Casimir bounds for Cr₆Cu₄ as a 10-site fragment of the simple cubic lattice

Sites 1, 2, 6, 8 are Cu²⁺ (s = 1/2); sites 3, 4, 5, 7, 9, 10 are Cr³⁺ (s = 3/2). H = Σ J Sᵢ·Sⱼ over 13 bonds (model values, cm⁻¹):
J = 30 on 1–2
J = 10 on 1–3, 2–5, 4–6, 4–8, 6–7, 8–9
J = 8 on 3–5, 4–5, 5–7, 5–9, 7–10, 9–10
Bound E₀, the lowest of its 65,536 energies, by splitting H into solvable pieces.

Bounds are rounded outwards (lower ones down, upper ones up). Gaps, the slack and its shares come from the printed numbers.

If H is a sum of pieces, E₀ is at least the sum of their lowest eigenvalues. S(A) sums the spins on the sites A, so S(A)² = Σ s(s+1) + 2Σ Sᵢ·Sⱼ. Two such spins of sizes a and b, coupled to c (written a ⊗ b → c), have S(A)·S(B) = [c(c+1) − a(a+1) − b(b+1)]/2. Images are under (6 8)(7 9).

Minimizing each bond, E₀ ≥ −30×(1/2)×(1/2 + 1) − 6×10×(1/2)×(3/2 + 1) − 6×8×(3/2)×(3/2 + 1) = −277.5. That would need S₅·S(2,3,4,7,9) = −1.25 − 4×3.75 = −16.25, below its minimum −11.25.

A star is a site with some of its neighbours. A linear program shares the couplings among stars:
  8 S₅·S(3,4,7,9) ≥ −8×(3/2)×(6 + 1) = −84
  10 S₁·S(2,3) ≥ −10×(1/2)×(2 + 1) = −15
  10 S₂·S(1,5) ≥ −10×(1/2)×(2 + 1) = −15
  10 S₆·S(4,7) ≥ −10×(1/2)×(3 + 1) = −20; likewise S₈·S(4,9)
  8 S₁₀·S(7,9) ≥ −8×(3/2)×(3 + 1) = −48
  10 S₁·S₂ ≥ −10×(1/2)×(1/2 + 1) = −7.5
Pairs in several pieces get their full J: 3×10 = 30 on 1–2 (and pairs equivalent by symmetry). So E₀ ≥ −84 − 15 − 15 − 2×20 − 48 − 7.5 = −209.5. Bicliques such as S(1,5)·S(2,3) gain nothing.

Any state's mean energy bounds E₀ from above. A collinear state with 2, 3, 4, 7, 9 down satisfies every bond and gives −6×18 − 7×7.5 = −160.5. In a coupled state Sᵢ acts as gᵢS(A) (projection theorem), with g = 1 at first. Joining A to B adds the energy K times the product S(A)·S(B), where K = Σ J gᵢgⱼ over the bonds between them:
  Align S(2,3) to 2: g = 1/4 for s = 1/2 and 3/4 for s = 3/2.
  Align S(4,7) to 3: g = 1/2.
  Align S(5,10) to 3: g = 1/2.
  S(4,7) with S₆, 3 ⊗ 1/2 → 5/2: product (8.75 − 12 − 0.75)/2 = −2, K = 2×10×(1/2) = 10, energy −20; g scales by (12 − 2)/8.75 = 8/7 and −1/7.
  S₁ with S(2,3), 1/2 ⊗ 2 → 3/2: product (3.75 − 0.75 − 6)/2 = −1.5, K = 30×(1/4) + 10×(3/4) = 15, energy −22.5; g scales by (0.75 − 1.5)/3.75 = −1/5 and 6/5.
  S(4,6,7) with S₉, 5/2 ⊗ 3/2 → 4: product (20 − 8.75 − 3.75)/2 = 3.75, K = 0, energy 0; g scales by (8.75 + 3.75)/20 = 5/8 and 3/8.
  S(4,6,7,9) with S₈, 4 ⊗ 1/2 → 7/2: product (15.75 − 20 − 0.75)/2 = −2.5, K = 10×(5/14) + 10×(3/8) = 205/28, energy −1025/56; g scales by (20 − 2.5)/15.75 = 10/9 and −1/9.
  S(1,2,3) with S(4,6,7,8,9), 3/2 ⊗ 7/2 → 5: product (30 − 3.75 − 15.75)/2 = 5.25, K = 0, energy 0; g scales by (3.75 + 5.25)/30 = 3/10 and 7/10.
  S(1,2,3,4,6,7,8,9) with S(5,10), 5 ⊗ 3 → 2: product (6 − 30 − 12)/2 = −18, K = 10×(9/100)×(1/2) + 8×(27/100)×(1/2) + 3×8×(5/18)×(1/2) + 2×8×(7/24)×(1/2) = 2159/300, energy −129.54.
So E₀ ≤ −20 − 22.5 − 1025/56 − 129.54 < −190.34, with S = 2.

method | certified E₀ | relative gap to −198.06
13 bonds | ≥ −277.50 | 40%
+ 44 stars | ≥ −209.50 | 5.8%
+ 4 bicliques | ≥ −209.50 | 5.8%
+ mixtures of S(A)², S(B)², S(A)·S(B) (0.8 s) | ≥ −209.50 | 5.8%
SDP, ⟨O†O⟩ ≥ 0 for O linear in the spins (31 moments, <0.1 s) | ≥ −303.13 | 53%
SDP, O quadratic (528 moments, 0.3 s) | ≥ −198.43 | 0.19%
collinear | ≤ −160.50 | 19%
coupled | ≤ −190.34 | 3.9%
matrix-product state (50 multiplets kept, S = 2, 0.8 s) | ≤ −198.06 | 0

Uncertified ⟨Sᵢ·Sⱼ⟩, averaged over images, in the matrix-product state (coupled state in brackets): −0.56 (−0.38) on 1–2, −0.82 (−1.13) on 1–3, −0.70 (−0.81) on 2–5, −2.61 (−2.43) on 3–5, −2.56 (−2.50) on 4–5, −1.00 (−0.95) on 4–6, −2.48 (−2.56) on 5–7, −0.93 (−0.97) on 6–7, −2.89 (−2.56) on 7–10. The last split's slack, −198.06 + 209.5 = 11.44, divides among its pieces by how far their means in that state (from unrounded correlations) exceed their minima:
piece | mean | minimum | share with images
8 S₅·S(3,4,7,9) | −81.0 | −84 | 26%
10 S₂·S(1,5) | −12.66 | −15 | 20%
10 S₁·S₂ | −5.6 | −7.5 | 17%
8 S₁₀·S(7,9) | −46.2 | −48 | 16%
10 S₆·S(4,7) | −19.37 | −20 | 11%
10 S₁·S(2,3) | −13.84 | −15 | 10%